Power iteration with two-sided bounds for the spin-1/2 XXZ model on a strip of three triangles

The bonds ⟨ij⟩ are 1–2, 1–3, 2–3, 2–4, 3–4, 3–5, 4–5. H = Σ J [Δ SᵢᶻSⱼᶻ − SᵢˣSⱼˣ − SᵢʸSⱼʸ], in the sector whose total Sᶻ is N below its maximum. Enclose the lowest eigenvalue E₀ for
  (a) N = 2; J = 4; Δ = −1/2
  (b) N = 2; J = 4; Δ = 3
  (c) N = 2; J = 4; Δ = 1

Bounds are rounded outwards (lower ones down, upper ones up). Percentages come from the rounded numbers as printed.

(a) No off-diagonal element is positive, so by Perron–Frobenius some ground state is nonnegative and has every symmetry. Up to the site permutation (1 5)(2 4), the amplitudes (with their weights) are ψ₁ on ↓↓↑↑↑ (2), ψ₂ on ↓↑↓↑↑ (2), ψ₃ on ↓↑↑↓↑ (2), ψ₄ on ↓↑↑↑↓ (1), ψ₅ on ↑↓↓↑↑ (2), ψ₆ on ↑↓↑↓↑ (1). The weight w counts the configurations that share an amplitude. H is symmetric for the squared norm Σ wψ², and ⟨H⟩ = Σ wψ(Hψ)/Σ wψ². On the amplitudes, H acts as
  (Hψ)₁ = −(1/2)ψ₁ − 2ψ₂ − 2ψ₃ − 2ψ₅
  (Hψ)₂ = −2ψ₁ + (1/2)ψ₂ − 2ψ₃ − 2ψ₄ − 2ψ₅
  (Hψ)₃ = −2ψ₁ − 2ψ₂ + (3/2)ψ₃ − 2ψ₄ − 2ψ₅ − 2ψ₆
  (Hψ)₄ = −4ψ₂ − 4ψ₃ + (1/2)ψ₄
  (Hψ)₅ = −2ψ₁ − 2ψ₂ − 2ψ₃ − (1/2)ψ₅ − 2ψ₆
  (Hψ)₆ = −4ψ₃ − 4ψ₅ + (1/2)ψ₆

For any positive ψ, E₀ lies between the least and the greatest ratio Hψ/ψ (Collatz–Wielandt), taken entry by entry. A well-chosen constant minus H amplifies the ground state. Apply 3 − H repeatedly, removing common factors. Each row gives valid bounds, rounded outwards, with the first entry that sets each, and the best are kept:
ψ | Hψ | least ratio | greatest ratio
(1, 1, 1, 1, 1, 1) | (−13/2, −15/2, −17/2, −15/2, −17/2, −15/2) | −8.5000 (ψ₃) | −6.5000 (ψ₁)
(19, 21, 23, 21, 23, 21) | (−287/2, −323/2, −351/2, −331/2, −359/2, −347/2) | −8.2620 (ψ₆) | −7.5526 (ψ₁)
(401, 449, 489, 457, 497, 473) | (−6141/2, −6927/2, −7641/2, −7047/2, −7745/2, −7415/2) | −7.8383 (ψ₆) | −7.6571 (ψ₁)
The last ψ has ⟨H⟩ = −16522365/2129642 ≤ −7.7582.

Hence −7.8383 ≤ E₀ ≤ −7.7582, a gap of 1.1% of the trial energy's depth below the best unsymmetrized configuration (at −1/2). Numerically (uncertified) E₀ ≈ −7.7588, so the lower bound has over 99% of the slack.

(b) Now
  (Hψ)₁ = 3ψ₁ − 2ψ₂ − 2ψ₃ − 2ψ₅
  (Hψ)₂ = −2ψ₁ − 3ψ₂ − 2ψ₃ − 2ψ₄ − 2ψ₅
  (Hψ)₃ = −2ψ₁ − 2ψ₂ − 9ψ₃ − 2ψ₄ − 2ψ₅ − 2ψ₆
  (Hψ)₄ = −4ψ₂ − 4ψ₃ − 3ψ₄
  (Hψ)₅ = −2ψ₁ − 2ψ₂ − 2ψ₃ − 11ψ₅ − 2ψ₆
  (Hψ)₆ = −4ψ₃ − 4ψ₅ − 3ψ₆

Apply 1 − H repeatedly:
ψ | Hψ | least ratio | greatest ratio
(1, 1, 1, 1, 1, 1) | (−3, −11, −19, −11, −19, −11) | −19.0000 (ψ₃) | −3.0000 (ψ₁)
(1, 3, 5, 3, 5, 3) | (−23, −37, −75, −41, −79, −49) | −23.0000 (ψ₁) | −12.3333 (ψ₂)
(6, 10, 20, 11, 21, 13) | (−84, −146, −302, −153, −329, −203) | −15.6667 (ψ₅) | −13.9090 (ψ₄)
(45, 78, 161, 82, 175, 108) | (−693, −1160, −2425, −1202, −2709, −1668) | −15.4800 (ψ₅) | −14.6585 (ψ₄)
The last ψ has ⟨H⟩ = (−62370 − 180960 − 780850 − 98564 − 948150 − 180144)/(4050 + 12168 + 51842 + 6724 + 61250 + 11664) ≤ −15.2408.

Hence −15.48 ≤ E₀ ≤ −15.2408, a gap of 3.8% of the trial energy's depth below the best unsymmetrized configuration (at −9). Numerically E₀ ≈ −15.2504, so the lower bound has 96% of the slack.

(c) Now
  (Hψ)₁ = ψ₁ − 2ψ₂ − 2ψ₃ − 2ψ₅
  (Hψ)₂ = −2ψ₁ − ψ₂ − 2ψ₃ − 2ψ₄ − 2ψ₅
  (Hψ)₃ = −2ψ₁ − 2ψ₂ − 3ψ₃ − 2ψ₄ − 2ψ₅ − 2ψ₆
  (Hψ)₄ = −4ψ₂ − 4ψ₃ − ψ₄
  (Hψ)₅ = −2ψ₁ − 2ψ₂ − 2ψ₃ − 5ψ₅ − 2ψ₆
  (Hψ)₆ = −4ψ₃ − 4ψ₅ − ψ₆

Apply 1 − H repeatedly:
ψ | Hψ | least ratio | greatest ratio
(1, 1, 1, 1, 1, 1) | (−5, −9, −13, −9, −13, −9) | −13.0000 (ψ₃) | −5.0000 (ψ₁)
(3, 5, 7, 5, 7, 5) | (−35, −49, −71, −53, −75, −61) | −12.2000 (ψ₆) | −9.8000 (ψ₂)
(19, 27, 39, 29, 41, 33) | (−195, −283, −415, −293, −441, −353) | −10.7561 (ψ₅) | −10.1034 (ψ₄)
(107, 155, 227, 161, 241, 193) | (−1139, −1627, −2395, −1689, −2569, −2065) | −10.6995 (ψ₆) | −10.4906 (ψ₄)
The last ψ has ⟨H⟩ = −3744178/353338 ≤ −10.5965.

Hence −10.6995 ≤ E₀ ≤ −10.5965, a gap of 1.4% of the trial energy's depth below the best unsymmetrized configuration (at −3). Numerically E₀ ≈ −10.5974, so the lower bound has over 99% of the slack.